Ground-state bootstrap of two coupled Kerr oscillators

Bosonic modes a and b have, with no cut-off on the number of quanta,
  H = a†²a² − a†a + b†²b² − b†b − 2(a†b + b†a).
Bound its lowest eigenvalue E₀ on both sides.

Bounds, including derived ones, are rounded outwards (lower ones down, upper ones up). Widths, growth factors and percentages come from the printed numbers.

H conserves a†a + b†b. Means are taken in a ground state, averaged over all phase rotations that fix H, (a, b) → (b, a) and complex conjugation, so they are real. The equations of motion are
  [a, H] = 2a†a² − a − 2b
  [b, H] = 2b†b² − 2a − b
No operator lowers the ground energy, so ⟨O†[H, O]⟩ ≥ 0:
  O = a: −2⟨a†²a²⟩ + ⟨a†a⟩ + 2⟨b†a⟩ ≥ 0
  O = a†: 2⟨a†²a²⟩ + 3⟨a†a⟩ − 2⟨b†a⟩ − 1 ≥ 0
  O = a†a: 2⟨b†a⟩ ≥ 0
  O = a†b: 2⟨a†²b†a²b⟩ − 2⟨a†b†²ab²⟩ + 2⟨a†b†a²⟩ + 4⟨a†b†ab⟩ − 2⟨b†²ab⟩ − 2⟨b†²b²⟩ + 2⟨b†a⟩ ≥ 0

For a short certificate, H equals −6.64 + Σ v†Gv, where the positive pivots of G's Gaussian elimination show that it is a sum of squares:
  v = (b†b, b†a, a†b, a†a, 1), G = [0.8534, −0.2726, 0.5044, −0.4945, −1.0804; −0.2726, 0.3074, −0.1412, 0.5044, −0.7274; 0.5044, −0.1412, 0.3074, −0.2726, −0.7274; −0.4945, 0.5044, −0.2726, 0.8534, −1.0804; −1.0804, −0.7274, −0.7274, −1.0804, 6.64], pivots ≈ 0.85, 0.22, 0.0075, 0.0040, 0.029
    v†Gv = 0.8534a†²a² + 0.2318(a†²ab + a†b†a²) − 0.1412(a†²b² + b†²a²) − 0.3742a†b†ab + 0.2318(a†b†b² + b†²ab) + 0.8534b†²b² − a†a − 2(a†b + b†a) − b†b + 6.64
  v = (b², ab, a²), G = [0.1466, −0.2318, 0.1412; −0.2318, 0.3742, −0.2318; 0.1412, −0.2318, 0.1466], pivots ≈ 0.15, 0.0077, 0.0011
    v†Gv = 0.1466a†²a² − 0.2318(a†²ab + a†b†a²) + 0.1412(a†²b² + b†²a²) + 0.3742a†b†ab − 0.2318(a†b†b² + b†²ab) + 0.1466b†²b²
So E₀ ≥ −6.64. With squares only, the optimum has ⟨(a†a + b†b − 3)(a†a + b†b − 4)⟩ = −0.097, which no whole number of quanta allows. Imposing the sign of such products, near the mean numbers that diagonalization gives for the Kerr modes and their total, closes 5.6% of its distance from the best upper bound found below.

By themselves, squares O†O with O above degree 2 add nothing, since their leading terms can't cancel. They count in the rows that impose both ⟨O†O⟩ ≥ 0 and ⟨O†[H, O]⟩ ≥ 0, which do not use the products. The table has the least and greatest ⟨H⟩ that the constraints allow, for all O up to a degree, from exactly checked semidefinite duals. The width between them is relative to 1.99, the best upper bound's gain over the best coherent state, whose energy is about −4.5.

constraints | free moments | lower | upper | width | seconds
squares only | 6 | −6.6022 | none | — | 0.08
squares and such products | 6 | −6.5962 | none | — | 0.1
both, degree 2 | 10 | −6.591 | −1.84 | 2.4 | 0.2
both, degree 3 | 17 | −6.540 | −6.01 | 0.27 | 0.3
both, degree 4 | 25 | −6.49460667 | −6.403 | 0.046 | 0.5
both, degree 5 | 35 | −6.49460667 | −6.49460666 | 5.0×10⁻⁹ | 1

A trial state with 30 oscillator states a mode gives E₀ ≤ −6.49460666. With constraints left out at degree 4, and a looser tolerance that alone can cost up to 2×10⁻⁸, each bound's distance from the opposite end of the best interval, [−6.49460667, −6.49460666], grows by the factor in brackets:

restriction | lower | upper
O above degree 2 only annihilates | −6.591 (×9.6×10⁶) | −2.03 (×49)
O above degree 2 has at most one creation operator | −6.535 (×4.0×10⁶) | −2.31 (×46)
no O above degree 2 mixes modes | −6.550 (×5.5×10⁶) | −3.56 (×32)
⟨O†[H, O]⟩ ≥ 0 only to degree 3, stationarity kept | −6.49460668 (×2.0) | −6.402 (×1.0)
⟨O†O⟩ only to degree 3 | −6.520 (×2.5×10⁶) | −6.37 (×1.4)

With ⟨H⟩ at most the trial state's energy, the constraints bound other means, beside uncertified values.

mean of | certified at degree 4 | an optimum with squares only
a†a | [1.99999, 2.00001] | 1.85
a†²a² | [2.58922, 2.58923] | 2.13
a†b + b†a | [3.83652, 3.83653] | 3.58
a†b†ab | [3.41077, 3.41078] | 2.94

The best coherent state, rounded to a = 1.2 and b = 1.2, gives E₀ ≤ −4.492. On the Fock states |0, 4⟩, |1, 3⟩, |2, 2⟩, |3, 1⟩, |4, 0⟩,
  H = [8, −4, 0, 0, 0; −4, 2, −2√6, 0, 0; 0, −2√6, 0, −2√6, 0; 0, 0, −2√6, 2, −4; 0, 0, 0, −4, 8],
and the vector (0.18, 0.66, 1, 0.66, 0.18) gives E₀ ≤ −6.49447. The ratio ⟨a†²a²⟩/⟨a†a⟩² is in [0.6472, 0.6474], so the number distribution is narrower than Poisson's. The covariance of a†a and b†b is negative, in [−0.58928, −0.58918].